Beyond T2 with three-electron density matrices: CHSF, (8e, 7o)

The model geometry is planar Cs, with these bond lengths in Å: C–S 1.60; C–F 1.32; C–H 1.10. Angles: F–C–S 124°, H–C–S 126°. H is the Coulomb Hamiltonian of 8 electrons in the 7 natural orbitals of a ¹A′ CASSCF/cc-pVDZ solution, with 12 inner orbitals (11 a′, 1 a″) kept full. This finite model is defined by its integrals in double precision, and its lower bounds say nothing about the continuum.

Orbitals (Cs labels; main atomic weights):
1 (a″): F 2pπ
2 (a′): σ(C–S, C–F); F 2p 36%, S 3p 23%, C 2s 20%
3 (a′): σ(C–S, C–F); F 2p 35%, C 2p 33%, S 3p 28%
4 (a″): π(C–S); S 3p 62%, C 2p 35%
5 (a″): π*(C–S); C 2p 57%, S 3p 37%
6 (a′): σ*(C–S, C–F); C 2s 33%, S 3p 21%, C 2p 19%
7 (a′): σ*(C–S, C–F); C 2p 45%, S 3p 24%, non-valence 12%

The determinant Φ with occupations |2222000⟩ lies at −535.3881 hartree. E is H's lowest singlet eigenvalue, in millihartree (mEh) from there, and −E will be called the correlation energy. How much of the gap that the two-electron conditions leave do the four three-electron conditions close, and which of them matter?

Energy bounds are rounded outwards (lower ones down, upper ones up). The gaps and percentages that follow come from the printed numbers, except the last sentence's shares, which are rounded to add up to 100%.

⟨H⟩ is linear in the one- and two-electron density matrices (the moments), so its minimum under conditions that every state obeys is a lower bound, here certified in interval arithmetic. The minimizing moments are called the optimum. With annihilators a, occupations n = a†a and their total N, ⟨B†B⟩ ≥ 0 for any linear combination B of monomials aa (D), a†a† (Q) or a†a (G). For aaa (T1) or a†aa (T2), the three-electron terms cancel in ⟨B†B + BB†⟩ ≥ 0. The moments are spin-invariant, and obey the sum rules ⟨X(N − 8)⟩ = ⟨XS_z⟩ = 0 for X = 1 or a†a.

Full CI (254 ¹A′ functions) gives a state Ψ with the leading weights |2222000⟩ 0.939, |2220200⟩ 0.025, |2112011⟩ 0.0057, |2211101⟩ 0.0039, |2121110⟩ 0.0038, |2211110⟩ 0.0033. Ψ proves E ≤ −90.1975 and is numerically exact, so a lower bound's gap to that is its own slack. With two-electron moments alone:
conditions | E ≥ | gap | gap over −E | seconds
DQG | −95.84 | 5.6425 | 6.3% | 0.3
DQG+T1 | −92.165 | 1.9675 | 2.2% | 0.6
DQG+T1+T2 | −90.493 | 0.2955 | 0.33% | 4.0

T1 and T2 each ask only that a sum of two squares be positive. With three-electron moments as further unknowns, each square can be held positive alone: ⟨B†B⟩ ≥ 0 for B of type aaa (D3) and a†a†a† (Q3), which add up to T1, and a†aa (E3) and a†a†a (F3), which add up to T2. The sum rules, now also with X = a†a†aa, tie the 56 electron triples to the 28 pairs. The unknowns grow from 353 to 3,871, and the new conditions are matrices of these sizes, by spatial symmetry.
operators | a′ | a″
D3, Q3, spin 1/2 | 56 | 56
D3, Q3, spin 3/2 | 16 | 19
E3, F3, spin 1/2 | 172 | 171
E3, F3, spin 3/2 | 72 | 75

Each line below adds some of them to DQG+T1+T2. An eigenvalue is the least value of a condition's mean square over B with coefficients of norm 1, and the last column has those below −10⁻⁵ of the conditions left out, at the optimum found. That optimum is uncertified. Its three-electron moments do not enter ⟨H⟩ and need not be unique, so one violated inequality can sometimes be mended at no cost, even where the whole condition cannot.
added | E ≥ | gap over −E | share of the DQG+T1+T2 gap closed | seconds | eigenvalues
D3 and Q3 | −90.493 | 0.33% | 0% | 62 | E3 −0.0024, F3 −0.0034
E3 | −90.2928 | 0.11% | 68% | 72 | Q3 −0.00042, F3 −0.00049
F3 | −90.2217 | 0.027% | 92% | 60 | D3 −0.00014, E3 −0.00024
E3 and F3 | −90.2054 | 0.0088% | 97% | 73 | –
all four | −90.2048 | 0.0081% | 98% | 80 | –

With D3 and Q3, the optimum violates F3, for example on orbitals 2, 3 [σ(C–S, C–F)], 4 [π(C–S)] and 6, 7 [σ*(C–S, C–F)]. Take B₁ = a†₂↑a†₄↑a₇↓ and B₂ = a†₃↑a†₄↑a₆↓.
rounded mean of | Ψ | optimum
B₁†B₁ = (1−n₂↑)(1−n₄↑)n₇↓ = n₇↓ − n₂↑n₇↓ − n₄↑n₇↓ + n₂↑n₄↑n₇↓ | 0.00016 | 0.00014
B₂†B₂ = (1−n₃↑)(1−n₄↑)n₆↓ | 0.00024 | 0.00013
B₁†B₂ = −(1−n₄↑)a†₃↑a†₇↓a₆↓a₂↑ | −0.00014 | −0.00022
In the last column the cross term's size exceeds the Cauchy–Schwarz limit √(0.00014×0.00013) = 0.00013. For B = B₁ + B₂, ⟨B†B⟩ = 0.00014 + 0.00013 − 2×0.00022 = −0.00017, against 0.00012 in Ψ. T2 lets this pass, because the optimum's ⟨BB†⟩ is about 1.9, which makes up for it. Imposing this 2×2 block alone gains next to nothing.

With E3, the optimum violates F3, for example on orbitals 1 [F 2pπ] and 4 [π(C–S)]. For B = a†₁↑a†₄↑a₁↓, B†B = (1−n₁↑)n₁↓(1−n₄↑) = n₁↓ − n₁↑n₁↓ − n₁↓n₄↑ + n₁↑n₁↓n₄↑ has the mean 0.00001 in Ψ, but −0.00006 in that optimum. T2 lets this pass, because the optimum's ⟨BB†⟩ is about 0.0032, which makes up for it. Imposing this inequality alone gives E ≥ −90.2926, closing 0.2% of the gap of that rung.

The optima can be compared with Ψ. In this selection, n with no arrow counts both spins, and S is an orbital's spin.
rounded mean of | Ψ | all four | DQG+T1+T2 | DQG
n₁ | 1.991 | 1.991 | 1.991 | 1.988
n₂ | 1.977 | 1.977 | 1.977 | 1.974
n₃ | 1.973 | 1.973 | 1.972 | 1.972
n₄ | 1.934 | 1.934 | 1.934 | 1.928
n₅ | 0.074 | 0.074 | 0.075 | 0.082
n₆ | 0.029 | 0.029 | 0.030 | 0.032
n₇ | 0.021 | 0.021 | 0.021 | 0.024
a†₅↑a†₅↓a₄↓a₄↑ | −0.156 | −0.156 | −0.156 | −0.162
a†₆↑a†₆↓a₂↓a₂↑ | −0.056 | −0.056 | −0.056 | −0.068
a†₇↑a†₇↓a₃↓a₃↑ | −0.049 | −0.049 | −0.049 | −0.065
S₄·S₅ | −0.008 | −0.008 | −0.008 | −0.007
S₃·S₇ | −0.005 | −0.005 | −0.005 | −0.004

So −90.2048 ≤ E ≤ −90.1975. The three-electron conditions divide the gap by about 0.2955/0.0073 = 40, for 20 times the run time. What is left is the sum of the certificate's squares in Ψ. In the one found, before rounding, F3 holds 58%, E3 holds 37% and Q3 holds 5%.